Hydrogen in a hard sphere with a square-planar field

In atomic units and without spin, H = ½p² − 1/r + 0.003(x⁴ − 6x²y² + y⁴) in the continuum ball r < 4, with ψ = 0 at its wall. Enclose E, the lowest level with L_z ≡ 2 mod 4, even parity in y and odd parity in z. Levels are counted within that sector.

Bounds are rounded outwards (lower ones and floors down, upper ones up). Gaps come from the printed numbers.

Split off U = 0.003(x⁴ − 6x²y² + y⁴), which is at least −0.768 in the ball. The rest separates, and local energies bound its first levels:
level | orbital (m) | at least | with U = −0.768
1 | 4f (2) | 1.1430 | 0.3750
2 | 6h (2) | 2.3869 | 1.6189
3 | 5f (2) | 2.9223 | 2.1543
4 | 8k (2) | 3.9163 | 3.1483

Try f = r³(4 − r)Y(3, 2), where Y(ℓ, m) are normalized spherical harmonics with Condon–Shortley signs, taken real and going as cos mφ.
  (x⁴ − 6x²y² + y⁴)Y(3, 2) = r⁴[(8/33)Y(3, 2) − (16√11/429)Y(5, 2) + (4√858/429)Y(7, 6) + (0.022839)Y(7, 2)], and ⟨r⁴⟩ = 8448/91.
With ⟨½p²⟩ = 55/32 and ⟨1/r⟩ = 11/32, ⟨H⟩ ≈ 55/32 − 0.34375 + 0.067516, so E ≤ 1.4426, and the variance is 1.625. Temple's bound E ≥ ⟨H⟩ − variance/(ρ − ⟨H⟩) needs a floor ρ under level 2 but above ⟨H⟩, and 1.6189 is one.

To raise it, replace U by sU − 0.768(1 − s), so that every level rises with s. A floor ρ for one level then stays valid at larger s. There, each negative root of (H − ρ)v = μ(H − ρ)²v in a basis gives a floor ρ + 1/μ for one of the levels below (Lehmann). With 100 polynomials, and each s chosen beforehand from their Ritz values:
s | floor used | new floors, from level 1 | seconds, given the matrices
1 | 3.1483 for level 4 | 1.1875, 2.4343, 2.9608 | 0.005
With ρ = 2.4343 as the floor for level 2, the single function f gives E ≥ 1.44252 − 1.625/0.9918 ≥ −0.2. Two orthogonal functions, each normalized, do better:
function | row of H | row of H² | coefficient
r³(4 − r)Y(3, 2) | 1.4425, 0.8158 | 3.7057, 8.2176 | 15
r³(4 − r)(r − 3)Y(3, 2) | 0.8158, 3.8519 | 8.2176, 31.4684 | −4
That mixture has ⟨H⟩ ≈ 288.2969/241 ≈ 1.1963, ⟨H²⟩ ≈ 351.1649/241 ≈ 1.4571 and variance 0.0260, so 1.175 ≤ E ≤ 1.197.

Lehmann's lower bound is Temple's for the best mixture. Here it and Ritz's upper bound use polynomials in r, x, y and z that vanish at the wall, and Δ ≈ 1.25 is the distance to level 2.
degree | functions | Lehmann from 1.6189 | Lehmann from 2.4343 | Ritz | gap/Δ | seconds, given the matrices
4 | 1 | −7.8 | −0.2 | 1.5 | 1.4 | 0.003
5 | 2 | 1.135 | 1.176 | 1.193 | 0.014 | 0.004
6 | 4 | 1.171 | 1.1837 | 1.1896 | 0.0047 | 0.003
7 | 6 | 1.1795 | 1.1857 | 1.1890 | 0.0026 | 0.004
8 | 10 | 1.1819 | 1.1867 | 1.1880 | 0.0010 | 0.003
10 | 20 | 1.187526 | 1.1875426 | 1.1875508 | 6.6e-6 | 0.003
12 | 35 | 1.187537 | 1.1875478 | 1.1875498 | 1.6e-6 | 0.004
14 | 56 | 1.187549353 | 1.1875493607 | 1.1875493648 | 3.3e-9 | 0.005

The best function has ⟨x⁴ − 6x²y² + y⁴⟩ ≈ 14.1 (f has 22.5), and its largest weights are 0.99909 on Y(3, 2), 4.9e-4 on Y(7, 6), 4.1e-4 on Y(5, 2), 1.9e-6 on Y(7, 2) and 1.6e-7 on Y(11, 10) (uncertified).

Scaling the applied field:
factor | steps in s | level 2's floor before | after | lower | upper
0.1 | 0 | 2.3101 | 2.3101 | 1.147729 | 1.147730
0.3 | 1 | 2.1565 | 2.4019 | 1.156912 | 1.156914
0.7 | 1 | 1.8493 | 2.3639 | 1.174698 | 1.174700
1 | 1 | 1.6189 | 2.4343 | 1.187549 | 1.187550
1.3 | 2 | 1.3885 | 2.4470 | 1.199996 | 1.199997